Order of two Bloch levels at k = (1, 0, 0) in a base-centred orthorhombic lattice with space group Ccce

A particle in the infinite continuum has H = −∇² + V, with

V = 0.4 C₁ + 0.4 C₂ − 0.6 C₃
C₁ = cos 2z
C₂ = cos x sin y sin z
C₃ = sin x cos y sin 2z

The coordinates are the phases bᵢ·r of the conventional cell's reciprocal basis, so ∇² = ∂x² + 1.5∂y² + 0.5∂z², with energies in units of ħ²b₁²/2m. Reciprocal vectors G = (h, j, l) have integer entries with h + j even, and |G|² = h² + 1.5j² + 0.5l².

At Bloch vector k = (1, 0, 0), sector A is even under (x, y, z) → (−x + π, y, z + π) and (x, −y, z + π), and odd under (−x, y, −z + π). Sector B is even under (x, −y, z + π), and odd under (−x + π, y, z + π) and (x + π, −y, −z + π). Bound their lowest levels, E_A and E_B, and Δ = E_B − E_A.

Bounds are rounded outwards (lower ones down, upper ones up). Percentages, and bounds on Δ for this V, come from the printed numbers.

Term by term V ≥ −(0.4×1 + 0.4×1 + 0.6×1) = −1.4, and subdividing the cell proves V ≥ v = −0.801.

Sector A has symmetrized waves of kinetic energy 1, 3, 3.5, …, of which nine are needed.

function | kinetic energy t | mean square
f₁ = sin x | 1 | 1/2
f₂ = sin x cos 2z | 3 | 1/4
f₃ = cos y sin 2z | 3.5 | 1/4
f₄ = sin 2x sin y sin z | 6 | 1/8
f₅ = cos 2x cos y sin 2z | 7.5 | 1/8
f₆ = sin x cos 4z | 9 | 1/4
f₇ = cos y sin 4z | 9.5 | 1/4
f₈ = sin 2x sin y sin 3z | 10 | 1/8
f₉ = cos 2x cos y sin 4z | 13.5 | 1/8

C₁f₁ = f₂
C₂f₁ = (1/2) f₄
C₃f₁ = (1/2) f₃ − (1/2) f₅
Vf₁ = 0.4 f₂ − 0.3 f₃ + 0.2 f₄ + 0.3 f₅
C₁f₂ = (1/2) f₁ + (1/2) f₆
C₂f₂ = −(1/4) f₄ + (1/4) f₈
C₃f₂ = (1/4) f₇ − (1/4) f₉
Vf₂ = 0.2 f₁ − 0.1 f₄ + 0.2 f₆ − 0.15 f₇ + 0.1 f₈ + 0.15 f₉

So f₁ has energy θ = 1, and squared couplings (after normalization) w₂ = 0.4²/2 = 0.08, w₃ = 0.3²/2 = 0.045, w₄ = 0.2²/4 = 0.01 and w₅ = 0.3²/4 = 0.0225. Orthogonal to f₁ and f₂, H ≥ t + v ≥ 3.5 − 0.801 = 2.699. So E = 0.929 is a lower bound if the Schur complement of H − E on f₁ and f₂ is nonnegative. Each other function lowers that by at most the product of its couplings over t + v − E, which leaves 1/2 × [[a, b], [b, c]], with
a = 0.071 − 0.045/1.77 − 0.01/4.27 − 0.0225/5.77 ≥ 0.03933
c = 1.0355 − 0.0025/4.27 − 0.02/7.27 − 0.01125/7.77 − 0.0025/8.27 − 0.005625/11.77 ≥ 1.02993
|b| = |0.2 + 0.005/4.27| ≤ 0.20118
As a > 0 and ac ≥ b², E_A ≥ 0.929. From above, f₁ + u f₂ has energy (1 + 0.4 u + 1.5 u²)/(1 + 0.5 u²), and u = −0.2 gives E_A ≤ 0.9608.

Sector B starts at t = 1, 2, 3, …, of which nine are needed.

function | t | mean square
g₁ = cos x | 1 | 1/2
g₂ = sin y sin z | 2 | 1/4
g₃ = cos x cos 2z | 3 | 1/4
g₄ = cos 2x sin y sin z | 6 | 1/8
g₅ = sin y sin 3z | 6 | 1/4
g₆ = sin 2x cos y sin 2z | 7.5 | 1/8
g₇ = cos x cos 4z | 9 | 1/4
g₈ = cos 2x sin y sin 3z | 10 | 1/8
g₉ = sin 2x cos y sin 4z | 13.5 | 1/8

C₁g₁ = g₃
C₂g₁ = (1/2) g₂ + (1/2) g₄
C₃g₁ = (1/2) g₆
Vg₁ = 0.2 g₂ + 0.4 g₃ + 0.2 g₄ − 0.3 g₆
C₁g₃ = (1/2) g₁ + (1/2) g₇
C₂g₃ = −(1/4) g₂ − (1/4) g₄ + (1/4) g₅ + (1/4) g₈
C₃g₃ = (1/4) g₉
Vg₃ = 0.2 g₁ − 0.1 g₂ − 0.1 g₄ + 0.1 g₅ + 0.2 g₇ + 0.1 g₈ − 0.15 g₉

Here θ = 1, and w₂ = 0.2²/2 = 0.02, w₃ = 0.4²/2 = 0.08, w₄ = 0.2²/4 = 0.01 and w₆ = 0.3²/4 = 0.0225. Keeping g₁ and g₃, with E = 0.879 below 2 − 0.801:
a = 0.121 − 0.02/0.32 − 0.01/4.32 − 0.0225/5.82 ≥ 0.0523
c = 1.0605 − 0.005/0.32 − 0.0075/4.32 − 0.02/7.32 − 0.0025/8.32 − 0.005625/11.82 ≥ 1.0396
|b| = |0.2 + 0.01/0.32 + 0.005/4.32| ≤ 0.2325
As a > 0 and ac ≥ b², E_B ≥ 0.879. From above, g₁ + u g₃ has energy (1 + 0.4 u + 1.5 u²)/(1 + 0.5 u²), and u = −0.2 gives E_B ≤ 0.961.

So far −0.0818 ≤ Δ ≤ 0.032, which leaves the order open. Now let P project on a sector's n functions of least kinetic energy, listed above or not. Ritz's upper bound ignores the rest. Schur's lower bound keeps the couplings to them, but lowers V to −0.801 among them. Aronszajn's lowers W = V + 0.801 ≥ 0 to WP(PWP)⁻¹PW, and also bounds the second level, which Temple's inequality needs.

sector | n | Ritz (upper) | Schur | Aronszajn | Temple | (upper − best lower)/splitting | time
A | 1 | 1.000 | 0.906 | 0.916 | 0.881 | 801% | 5 ms
A | 3 | 0.9435 | 0.9366 | 0.9367 | 0.9262 | 65% | 4 ms
A | 7 | 0.93771 | 0.93743 | 0.93744 | 0.93662 | 2.6% | 5 ms
A | 17 | 0.9374634 | 0.9374614 | 0.9374615 | 0.9374492 | 0.018% | 5 ms
A | 38 | 0.93746159 | 0.93746157 | 0.93746157 | 0.93746151 | 0.00019% | 8 ms
B | 1 | 1.00 | 0.87 | 0.88 | 0.50 | 1144% | 4 ms
B | 3 | 0.9334 | 0.9260 | 0.9262 | 0.8901 | 69% | 4 ms
B | 8 | 0.92719 | 0.92695 | 0.92695 | 0.92494 | 2.3% | 5 ms
B | 19 | 0.9269726 | 0.9269707 | 0.9269707 | 0.9269385 | 0.018% | 5 ms
B | 43 | 0.92697081 | 0.92697079 | 0.92697079 | 0.92697064 | 0.00019% | 8 ms

Hence −0.01049080 ≤ Δ ≤ −0.01049076, and B is lower. Among all the levels at this k (uncertified), E_A is band 2 and E_B is band 1.

First-order perturbation theory gives Δ = 0, missing the splitting. Second order gives 1 − 0.08/2 − 0.045/2.5 − 0.01/5 − 0.0225/6.5 ≈ 0.93654 for A, which is provably too low, by about 8.8% of |Δ|. For B it gives 1 − 0.02/1 − 0.08/2 − 0.01/5 − 0.0225/6.5 ≈ 0.93454, which is provably too high, by about 72% of |Δ|.

By Hellmann–Feynman, ⟨C⟩ is a level's slope in that term's amplitude. Every term has mean 0 in f₁ and g₁. The means in the converged states are uncertified, and the last column is proved.

term | mean in state A | in state B | Δ without the term
C₁ | −0.19 | −0.22 | [−0.00181, −0.00180]
C₂ | −0.01 | −0.15 | [0.0173, 0.0174]
C₃ | 0.07 | 0.01 | [−0.0280, −0.0279]

Removing C₂ reverses the order.